18 + 2 unequal charges on the sphere S² with the inverse-cube repulsion 1/r³

20 classical particles lie on the unit sphere in ℝ³: 18 of kind A with charge q = 1 and 2 of kind B with charge q = 6. A pair at chord distance r has the energy qq′ times 1/r³. Enclose the lowest total energy E₀.

Bounds are rounded outwards (lower ones down, upper ones up). Unless stated otherwise, gaps come from the printed bounds.

With t = x·y = 1 − r²/2, two unit charges have f(t) = 1/(2 − 2t)^(3/2). The zonal polynomials of S² are P₁ = t, P₂ = (3t² − 1)/2, P₃ = (5t³ − 3t)/2, P₄ = (35t⁴ − 30t² + 3)/8, … By the addition theorem, Σ_ij z_i z_j P_k(t_ij) ≥ 0 for any weights z.

First take z = q. Then any h = Σ c_k P_k ≤ f with c₁, c₂, … ≥ 0 gives E₀ ≥ [900c₀ − 90h(1)]/2, as Σq = 30 and Σq² = 90. That is the Delsarte–Yudin problem for M = 10 equal particles. If their low multipoles vanished, a particle's partners would have Σ t^j = M⟨t^j⟩ − 1, with the uniform average ⟨t^j⟩, that is −1, 2.3333, −1, 1, −1, … The best h of degree m touches f at the nodes t of their Gauss or Radau rule, with weights w, and proves 45 Σ w f. The table uses the unrounded t and w.
m | t (w) | f(t) | lower bound
1 | −1/9 (9) | 0.3019 | 122
2 | −1 (2.14), 1/6 (6.86) | 0.1250, 0.4648 | 155.4
3 | −2/3 (4), 1/3 (5) | 0.1643, 0.6495 | 175.7
4 | −1 (0.56), −0.558 (3.79), 0.358 (4.66) | 0.1250, 0.1818, 0.6877 | 178.2

A single h touches f at the same t for all pairs, whatever their charges. Instead give pairs of the kinds a and b their own h_ab = c_ab + Σ G_k[a, b] P_k ≤ f. If the matrices G_k are positive semidefinite, each multipole term T_k = ½ Σ_ij q_i q_j G_k[a_i, a_j] P_k(t_ij) is nonnegative, and E is a constant plus Σ_pairs qq′(f − h_ab) + Σ T_k. A certificate of degree 4, checked in interval arithmetic, is
h_AA = 0.8899 + 1.772 P₁ + 1.698 P₂ + 1.2 P₃ + 0.509 P₄
h_AB = 0.6951 + 1.077 P₁ + 0.774 P₂ + 0.363 P₃ + 0.091 P₄
h_BB = 0.5199 + 0.655 P₁ + 0.353 P₂ + 0.11 P₃ + 0.017 P₄
The G_k pass an exact positivity test, with determinants 0.00073, 0.00032, 0.00023, 0.00037. The constant is qq′c_ab for each pair, less ½q² Σ_k G_k[a, a] for each particle:
E₀ ≥ 153 × 0.8899 + 216 × 0.6951 + 36 × 0.5199 − 9 × 5.179 − 36 × 1.135 = 217.5417.

Semidefinite programs give the best certificates. The middle columns are the dual optimum's nearest shell with at least 0.05 partners, as t (partners), and are uncertified.
degree | A around A | A around B | B around B | lower bound | seconds
1 | 0.013 (17) | −0.15 (18) | −0.34 (1) | 125 | 0.1
2 | 0.333 (12) | 0.111 (16.2) | −1 (1) | 164.9 | 0.2
4 | 0.64 (6.65) | 0.317 (10.4) | −0.724 (0.34) | 217.7 | 0.3
5 | 0.688 (5.34) | 0.376 (9.22) | −0.893 (1) | 229.47 | 0.4
7 | 0.714 (4.46) | 0.465 (6.94) | −0.912 (1) | 237.31 | 0.5
12 | 0.715 (4.42) | 0.469 (6.81) | −0.918 (1) | 237.53 | 0.8
20 | 0.715 (4.41) | 0.473 (6.7) | −0.918 (1) | 237.62 | 1.3

The best of 800 numerical descents (point group C2v) has its nearest pairs in these ranges (up to four in a row).
pairs | t (partners) | energy of all such pairs
A around A | 0.77 to 0.65 (4.33), 0.49 (0.22), 0.26 to −0.09 (5.56), −0.25 (0.44) | 126.39
A around B | 0.48 to 0.44 (7), −0.12 to −0.2 (6), −0.73 to −0.74 (4), −1 (1) | 105.22
B around B | −0.47 (1) | 7.16
So 237.62 ≤ E₀ ≤ 238.77. Relative to the upper bound, the gap is 25% with a single h of degree 4, and with matrices 48% at degree 1, 31% at 2, 8.8% at 4, 3.9% at 5, 0.61% at 7, 0.52% at 12 and 0.48% at 20.

From unrounded values, the last gap comes from f − h on AA pairs (49%), f − h on BB pairs (13%), T₁₁ (6%), T₂ (6%) and other terms, each no larger (26% in all). In the degree-20 certificate, the top eigenvectors of G₁, G₂, …, times the charges, weight a B 3.14, 2.32, 1.46, 0.57, −0.25, −1.01, −1.6 times as much as an A, against the charge ratio 6.